Flux 0 or π in the Hubbard model on a chain with triangles, four-rings and four sites per cell

Spin-½ electrons move on an infinite one-dimensional lattice with sites A, B, C and D in each cell. Each cell's bonds, with the far end's cell offset in brackets, are of five types:
  α: A–C, B–D
  β: A–D
  γ: B–C
  δ: B–B(1), C–C(1)
  ζ: B–C(1)
Coordination numbers are 2 for A and D, and 5 for B and C.

  H = −Σ_bonds t T_ij + Σ_sites U d_i,

with T_ij = Σ_σ (c†_iσ c_jσ + h.c.), n_i = n_i↑ + n_i↓ and d_i = n_i↑ n_i↓. Here t = 1 and U = 4. In a second model t has the opposite sign on A–C and B–C(1), in every cell. Which has the lower ground-state energy per site e, at n = 1/4, 1/2, 1, 5/4 and 3/2 electrons per site?

Bounds are rounded outwards (lower ones down, upper ones up). Gaps come from the printed numbers.

Only the product of signs around a ring matters. The mean diagonal element of the k-th power of the matrix −t_ij sums closed walks of k steps. For k = 2 to 5 it is 3.5, −3, 31.5 and −70 in the first model, and 3.5, 3, 27.5 and 60 in the second, so rings of three sites tell them apart.

Lower bounds come from Anderson's argument. In a symmetry-averaged state equivalent terms have equal means, so one cell of H − μ Σ n_i has the same mean as any cluster operator h with the same total coefficient for each type of term. That mean is at least the lowest level of h over all particle numbers, or the sum of these if several clusters share h. The equivalent sites are A ~ D and B ~ C. In the second model the symmetries may change signs of c, so within a type a hopping on a reversed bond counts with a minus sign. The coefficients are optimized on the sites B0 C0 D0 C1 (I) and A0 B0 C0 D0 (II), and then on B0 C0 A1 B1 C1 D1 C2, there with T_ij and S_i·S_j allowed on further pairs (S_i the spin at i), in 3 s a point. Sites are named by position, so B1 is site B of cell 1. Upper bounds are from matrix-product states of bond dimension up to 56. The gap between the two is given relative to the energy that the upper bound gains over uncorrelated sites, filled at random so as to minimize just the on-site terms.

For the first model at n = 1, with sites numbered from 1 as listed, the coefficients on four sites, at μ = 2.13, round to
  h on I = −0.19 T_13 − 0.5 T_12 − 2 T_24 − T_14 + 0.35 d_3 + 0.75 d_1 + 2.75 d_2 + 5.75 d_4 + 0.02 n_3 − 0.37 n_1 − 1.57 n_2 − 2.99 n_4.
  h on II = −1.81(T_13 + T_24)/2 − T_14 − 0.5 T_23 + 7.65(d_1 + d_4)/2 − 1.25(d_2 + d_3)/2 − 4.28(n_1 + n_4)/2 + 0.67(n_2 + n_3)/2.
With 0, 1, 2, … electrons the lowest levels are about 0.00, −4.69, −7.75, −7.898, −7.892, −7.42, −6.69, −4.42, −0.22 on I; 0.00, −3.39, −5.82, −6.116, −6.113, −6.109, −5.88, −3.80, −0.82 on II. The proved minima give e ≥ [−7.8976 − 6.1156 + 2.13 × 4]/4 ≥ −1.374. A separate certificate, not shown, has less rounded coefficients, and its own minima over all particle numbers give −1.372.

For the second, the coefficients on four sites, at μ = 1.92, round to
  h on I = −0.73 T_13 − 1.28 T_12 − 2 T_24 + T_14 + 1.37 d_3 + 2.01 d_1 + 4.01 d_2 + 2.58 d_4 − 1.19 n_3 − 1.34 n_1 − 1.76 n_2 − n_4.
  h on II = 0.64 T_13 − 0.63 T_24 − T_14 + 0.28 T_23 + 3.32 d_1 + 3.31 d_4 − 0.3 d_2 − 0.3 d_3 − 1.33 n_1 − 1.32 n_4 + 0.13 n_2 + 0.13 n_3.
The levels are about 0.00, −3.51, −5.96, −7.86, −9.422, −9.420, −8.86, −5.24, −0.61 on I; 0.00, −2.50, −4.117, −4.143, −4.144, −4.140, −4.04, −1.87, 1.25 on II. The proved minima give e ≥ [−9.4220 − 4.1442 + 1.92 × 4]/4 ≥ −1.472.

The table's other lower bounds, including all those on 7 sites, come from separate certificates that are not shown. Unless stated otherwise, what follows uses the better lower bound in each row.
n | model | lower bound, 4 sites | lower bound, 7 sites | upper bound | uncorrelated sites | gap
1/4 | first | −1.011 | −0.940 | −0.810 | 0 | 16%
1/4 | second | −0.669 | −0.640 | −0.575 | 0 | 11%
1/2 | first | −1.622 | −1.162 | −1.094 | 0 | 6.2%
1/2 | second | −1.192 | −1.063 | −0.894 | 0 | 19%
1 | first | −1.372 | −0.888 | −0.735 | 0 | 21%
1 | second | −1.472 | −0.930 | −0.825 | 0 | 13%
5/4 | first | −0.490 | −0.171 | −0.026 | 1.000 | 14%
5/4 | second | −0.696 | −0.256 | −0.144 | 1.000 | 9.8%
3/2 | first | 0.762 | 0.900 | 1.050 | 2.000 | 16%
3/2 | second | 0.496 | 0.803 | 0.922 | 2.000 | 11%

The second energy minus the first lies, at
  n = 1/4: between −0.640 + 0.810 = 0.17 and −0.575 + 0.940 = 0.365, so the first model is lower.
  n = 1/2: between −1.063 + 1.094 = 0.031 and −0.894 + 1.162 = 0.268, so the first model is lower.
  n = 1: between −0.930 + 0.735 = −0.195 and −0.825 + 0.888 = 0.063, so these bounds do not decide. The trial energies differ by −0.09.
  n = 5/4: between −0.256 + 0.026 = −0.23 and −0.144 + 0.171 = 0.027, so these bounds do not decide. The trial energies differ by −0.118.
  n = 3/2: between 0.803 − 1.050 = −0.247 and 0.922 − 0.900 = 0.022, so these bounds do not decide. The trial energies differ by −0.128.
The 4-site bounds already decide n = 1/4.